Frustrating spins 1 and 5/2 on a 2×3 grid

Sites 1, 3, 4, 6 have spin s = 1; sites 2, 5 have spin s = 5/2. H = Σ J Sᵢ·Sⱼ over 7 bonds:
J = 1 on 1–2, 2–3, 4–5, 5–6
J = −1 on 1–4, 3–6
J = x on 2–5
As x rises from 0, bound the first point x* at which the ground state's total spin changes.

Bounds are rounded outwards (lower ones down, upper ones up), and the intercepts and slopes of the states' lines are rounded up. Percentages come from the printed bounds.

Write H = A + xB. For x ≤ 0, Lieb–Mattis applies to the sublattices {1,3,4,6} and {2,5}, of spins 4×1 = 4 and 2×5/2 = 5, so S = 1. Let E be the lowest energy with S = 1, and F that of the other 9 sectors. Certified diagonalization (<0.1 s) gives, at x = 0:
S | multiplets | energy ≥ | slope ⟨B⟩ ≤
0 | 19 | −14.250 | −0.866
1 | 51 | −15.092 | 5.066
2 | 70 | −13.938 | 5.345
3 | 74 | −12.284 | 5.447
4 | 66 | −10.110 | 5.634
The 5 sectors left out have energy ≥ −7.452.

Split B into solvable pieces:
  S₂·S₅ ≥ −(5/2)×(5/2 + 1) = −8.75
So B ≥ −8.75. By Weyl, F ≥ −14.25 − 8.75x while E's state at x = 0 gives E ≤ −15.091 + 5.066x, so x* ≥ 0.841/13.816 ≥ 0.0608.

E and F are concave, so they lie above their chords and below their states' lines ⟨A⟩ + x⟨B⟩. The spin holds while one of E's lines is under F's chords, and has changed once one of F's lines is under E's chords. A coarse scan first finds the spin changed at x = 0.5, so start there.
x = 0.5: E ≥ −15.138 with line −12.358 − 5.557x, and F ≥ −15.481 (S = 0) with line −13.293 − 4.374x.
  −15.091 + 5.066x minus F's chord is −0.841 at 0 and 2.923 at 0.5, so x* ≥ 0.5×0.841/3.764 ≥ 0.11.
  −13.293 − 4.374x minus E's chord is 1.799 at 0 and −0.342 at 0.5, so x* ≤ 0.5×1.799/2.141 ≤ 0.43.
x = 0.3: E ≥ −14.154 with line −13.206 − 3.157x, and F ≥ −14.765 (S = 0) with line −13.935 − 2.763x.
  −15.091 + 5.066x minus F's chord is −0.841 at 0 and 1.1938 at 0.3, so x* ≥ 0.3×0.841/2.0348 ≥ 0.123.
  −13.935 − 2.763x minus E's chord is 1.157 at 0 and −0.6099 at 0.3, so x* ≤ 0.3×1.157/1.7669 ≤ 0.197.
x = 0.15: E ≥ −14.385 with line −15.011 + 4.182x, and F ≥ −14.436 (S = 0) with line −14.185 − 1.664x.
  −15.011 + 4.182x minus F's chord is −0.761 at 0 and 0.0523 at 0.15, so x* ≥ 0.15×0.761/0.8133 ≥ 0.1403.
  −14.185 − 1.664x minus E's chord is 0.907 at 0 and −0.0496 at 0.15, so x* ≤ 0.15×0.907/0.9566 ≤ 0.1423.
x = 0.141: E ≥ −14.4226 with line −15.0258 + 4.279x, and F ≥ −14.4208 (S = 0) with line −14.1941 − 1.6072x.
  [0, 0.141] is safe: at worst, at 0.141, −14.422 < −14.421.
  −15.0258 + 4.279x minus F's chord is −0.001661 at 0.141 and 0.05205 at 0.15, so x* ≥ 0.141 + 0.009×0.001661/0.053711 ≥ 0.1412.
  −14.1941 − 1.6072x minus E's chord is 0.0018848 at 0.141 and −0.05018 at 0.15, so x* ≤ 0.141 + 0.009×0.0018848/0.0520648 ≤ 0.1414.

So 0.1412 ≤ x* ≤ 0.1414. The width is 0.14% of the lower end, and Weyl's bound reached 43% of that end. To first order in x, S = 0 would cross at (−14.25 + 15.092)/(5.066 + 0.866) ≈ 0.142. Classical spins start to cant near 0.178. Further diagonalization finds a ground state with S = 0 at x = 0.142, 0.5, 1, 1.5, 2, 3, 5 and 10.